Two-electron density-matrix bounds for sextet CrF, (11e, 9o)

The bond length is set to 1.76 Å. H is the Coulomb Hamiltonian of 11 electrons in the 9 natural orbitals of a ⁶A₁ CASSCF/cc-pVTZ solution, with 11 inner orbitals (7 a₁, 2 b₁, 2 b₂) kept full. This finite model is defined by its integrals in double precision, and its lower bounds say nothing about the continuum.

Orbitals (C2v labels; main atomic weights; outer means beyond the valence shells):
1 (b₁), 2 (b₂): F 2pπ
3 (a₁): σ on F; F 2p 82%, F 2s 10%
4 (b₁), 5 (b₂): Cr 3dπ
6 (a₁): Cr 4sσ
7 (a₁), 8 (a₂): Cr 3dδ
9 (a₁): partly outer σ

The determinant Φ with occupations |222111110⟩ and unpaired spins up lies at −1142.8771 hartree. E is H's lowest sextet eigenvalue, in millihartree (mEh) from there, and −E will be called the correlation energy. How closely does each positivity condition bound E, and what does it forbid?

Energy bounds are rounded outwards (lower ones down, upper ones up). The gaps and percentages that follow come from the printed numbers, and are rounded up where marked ≤ and down where marked ≥.

⟨H⟩ is linear in the one- and two-electron density matrices (the moments), so its minimum under conditions that every state obeys is a lower bound, here certified in interval arithmetic. The minimizing moments are called the optimum. With annihilators a, occupations n = a†a and their total N, ⟨B†B⟩ ≥ 0 for any linear combination B of monomials aa (D), a†a† (Q) or a†a (G). For aaa (T1) or a†aa (T2), the three-electron terms cancel in ⟨B†B + BB†⟩ ≥ 0. With S_z = S = 5/2, the sum rules are ⟨X(N↑ − 8)⟩ = ⟨X(N↓ − 3)⟩ = ⟨XS₊⟩ = 0 for X = 1 or a†a. They fix 28 ↑↑, 24 ↑↓ and 3 ↓↓ electron pairs, and 0, 6 and 15 hole pairs. The 1,279 distinct moments fill blocks of these sizes.
operators | A₁ | A₂ | B₁ | B₂
D, Q, ΔS_z = 0 | 25 | 16 | 20 | 20
D, Q, ΔS_z = ±1 | 8 | 8 | 10 | 10
G, ΔS_z = 0 | 50 | 32 | 40 | 40
G, ΔS_z = ±1 | 25 | 16 | 20 | 20
T1, ΔS_z = ±1/2 | 80 | 80 | 82 | 82
T1, ΔS_z = ±3/2 | 16 | 24 | 22 | 22
T2, ΔS_z = ±1/2 | 276 | 249 | 264 | 264
T2, ΔS_z = ±3/2 | 80 | 80 | 82 | 82

H couples Φ by V = 207 mEh to a function with occupations |220111112⟩ that lies Δ = 2683 above it, so those two alone reach about Δ/2 − √(V² + Δ²/4) = −16. Full CI (192 ⁶A₁ functions) gives a state Ψ with the leading weights |222111110⟩ 0.993, |220111112⟩ 0.0057, |121211111⟩ 0.00051, |211121111⟩ 0.00051, |221111111⟩ 0.00025 and occupations 1.999, 1.999, 1.987, 1.001, 1.001, 1.000, 1.000, 1.000, 0.013. Ψ proves E ≤ −19.3118 and is numerically exact, so a lower bound's gap to that is its own slack. Among cheaper upper bounds, CISD (67 functions) gives −19.166 and CISDT (161 functions) gives −19.3116, with excitations counted by orbital occupations.

In the ladder, Pauli caps each spin orbital at one electron. An eigenvalue is the least value of a condition's mean square over B with coefficients of norm 1, and the last column has those below −10⁻⁵ of the next two conditions, at each optimum.
conditions | E ≥ | gap | gap over −E | seconds | eigenvalues
D | −13312 | 13292.6882 | 68832% | 5.5 | Q −4.5, G −20
D+Pauli | −8636 | 8616.6882 | 44619% | 1.8 | Q −1.0, G −7.3
DQ | −40.7 | 21.3882 | 111% | 2.2 | G −0.057, T1 −0.031
DG | −19.549 | 0.2372 | 1.2% | 4.6 | Q −0.0012, T1 −0.0011
DQG | −19.3437 | 0.0319 | 0.17% | 2.5 | T1 −0.00002, T2 −0.00003
DQG+T1 | −19.3341 | 0.0223 | 0.12% | 5.3 | T2 −0.00001
DQG+T2 | −19.3120 | 0.0002 | ≤ 0.0011% | 28 | –
DQG+T1+T2 | −19.3120 | 0.0002 | ≤ 0.0011% | 33 | –

D alone lets orbital 3 [σ on F] hold 4.42 electrons, and Pauli closes 35% of the D gap.

The D+Pauli optimum violates Q, for example on orbitals 1, 2 [F 2pπ]. For B = a†₁↑a†₂↑, B†B = (1−n₁↑)(1−n₂↑) = 1 − n₁↑ − n₂↑ + n₁↑n₂↑ has the rounded mean 0.000 in Ψ, but −1.000 in that optimum. In all, Q closes 99.8% of the D+Pauli gap. Imposing this inequality alone gives E ≥ −8431, or 2.4% of the gain from Q. All of Q on these 2 orbitals gives E ≥ −8050, or 6.8% of that gain.

The DQ optimum violates G, for example on orbital 9 [partly outer σ]. For B = a†₉↑a₉↓, B†B = (1−n₉↑)n₉↓ = n₉↓ − n₉↑n₉↓ has the rounded mean 0.000 in Ψ, but −0.008 in that optimum. In all, G closes 99.9% of the DQ gap. Imposing this inequality alone gives E ≥ −38.71, or 9.3% of the gain from G.

The DG optimum violates Q, for example on orbitals 1 [F 2pπ], 3 [σ on F] and 9 [partly outer σ]. Take B₁ = a†₉↑a†₉↓, B₂ = a†₃↑a†₃↓ and B₃ = a†₁↑a†₁↓.
rounded mean of | Ψ | DG
B₁†B₁ = (1−n₉↑)(1−n₉↓) = 1 − n₉↑ − n₉↓ + n₉↑n₉↓ | 0.99263 | 0.99250
B₂†B₂ = (1−n₃↑)(1−n₃↓) = 1 − n₃↑ − n₃↓ + n₃↑n₃↓ | 0.00587 | 0.00558
B₃†B₃ = (1−n₁↑)(1−n₁↓) = 1 − n₁↑ − n₁↓ + n₁↑n₁↓ | 0.00006 | −0.00005
B₁†B₂ = a₉↓a₉↑a†₃↑a†₃↓ = a†₃↑a†₃↓a₉↓a₉↑ | −0.07539 | −0.07578
B₁†B₃ = a₉↓a₉↑a†₁↑a†₁↓ = a†₁↑a†₁↓a₉↓a₉↑ | −0.00749 | −0.01145
B₂†B₃ = a₃↓a₃↑a†₁↑a†₁↓ = a†₁↑a†₁↓a₃↓a₃↑ | 0.00059 | 0.00039
The last column's −0.00005 for B₃ is already impossible, and the cross terms make it worse. For B = B₁ + 9B₂ + 9B₃, ⟨B†B⟩ = 0.99250 + 81×0.00558 − 81×0.00005 − 18×0.07578 − 18×0.01145 + 162×0.00039 = −0.06653, against 0.07670 in Ψ. In all, Q closes 87% of the DG gap. Imposing this 3×3 block alone gives E ≥ −19.5045, or 22% of the gain from Q. All of Q on these 3 orbitals gives E ≥ −19.4839, or 32% of that gain.

The DQG optimum violates T1, for example on orbitals 1 [F 2pπ], 3 [σ on F], 4 [Cr 3dπ] and 9 [partly outer σ]. Take B₁ = a₃↓a₁↓a₁↑, B₂ = a₄↑a₃↓a₁↓ and B₃ = a₉↑a₄↓a₁↓ (braces are anticommutators).
rounded mean of | Ψ | DQG
{B₁†, B₁} = n₁↑n₁↓n₃↓ + (1−n₁↑)(1−n₁↓)(1−n₃↓) = 1 − n₁↑ − n₁↓ − n₃↓ + n₁↑n₁↓ + n₁↑n₃↓ + n₁↓n₃↓ | 0.993033 | 0.993012
{B₂†, B₂} = n₁↓n₃↓n₄↑ + (1−n₁↓)(1−n₃↓)(1−n₄↑) | 0.993031 | 0.993011
{B₃†, B₃} = n₁↓n₄↓n₉↑ + (1−n₁↓)(1−n₄↓)(1−n₉↑) | 0.000026 | 0.000019
{B₁†, B₂} = [n₁↓n₃↓ − (1−n₁↓)(1−n₃↓)]a†₁↑a₄↑ = −(1 − n₁↓ − n₃↓)a†₁↑a₄↑ | 0.000000 | 0.000000
{B₁†, B₃} = −[n₁↓ + (1−n₁↓)]a†₁↑a†₃↓a₉↑a₄↓ = −a†₁↑a†₃↓a₉↑a₄↓ | 0.002353 | 0.002614
{B₂†, B₃} = [n₁↓ + (1−n₁↓)]a†₃↓a†₄↑a₉↑a₄↓ = a†₃↓a†₄↑a₉↑a₄↓ | 0.004425 | 0.004167
For B = B₁ + B₂ − 244B₃, the last column gives ⟨B†B + BB†⟩ = 0.993012 + 0.993011 + 59536×0.000019 + 2×0.000000 − 488×0.002614 − 488×0.004167 = −0.191921, against 0.226336 in Ψ. In all, T1 closes 30% of the DQG gap. Imposing this 3×3 block alone gives E ≥ −19.3434, or 3.1% of the gain from T1. All of T1 on these 4 orbitals gives E ≥ −19.3434, or 3.1% of that gain.

T2 closes 99.4% of the DQG gap. Its eigenvalue −0.00003 at that optimum belongs to B = 0.67 n₉↓a₃↓ + 0.45 a†₉↑a₉↓a₃↑ + 0.18 n₃↓a₉↓ − 0.17 n₄↓a₃↓ − 0.17 n₅↓a₃↓ + …

T2 closes 99.1% of the DQG+T1 gap. Its eigenvalue −0.00001 at that optimum belongs to B = 0.64 n₉↓a₃↓ + 0.56 a†₉↑a₉↓a₃↑ − 0.30 n₃↑a₃↓ + 0.15 n₉↑a₃↓ − 0.11 a†₉↑a₄↓a₁↑ + …

The optima's moments, here and above, are uncertified. In this selection, n with no arrow counts both spins, and S is an orbital's spin.
rounded mean of | Ψ | DQG+T1+T2 | DQG+T1 | DQG | DQ
n₁, n₂ | 1.999 | 1.999 | 1.999 | 1.999 | 1.976
n₃ | 1.987 | 1.987 | 1.987 | 1.987 | 1.972
n₄, n₅ | 1.001 | 1.001 | 1.001 | 1.001 | 1.007
n₆ | 1.000 | 1.000 | 1.000 | 1.000 | 1.033
n₇, n₈ | 1.000 | 1.000 | 1.000 | 1.000 | 1.000
n₉ | 0.013 | 0.013 | 0.013 | 0.013 | 0.029
a†₉↑a†₉↓a₃↓a₃↑ | −0.075 | −0.075 | −0.075 | −0.076 | −0.127
a†₉↑a†₉↓a₁↓a₁↑ | −0.007 | −0.007 | −0.007 | −0.007 | −0.012
S₇·S₈ | 0.250 | 0.250 | 0.250 | 0.250 | 0.249
S₆·S₇ | 0.250 | 0.250 | 0.250 | 0.250 | 0.240

So −19.3120 ≤ E ≤ −19.3118. CISD provably holds at least 19.166/19.3437 ≥ 99.0% of the correlation energy by DQG, and 19.166/19.3120 ≥ 99.2% by DQG+T1+T2.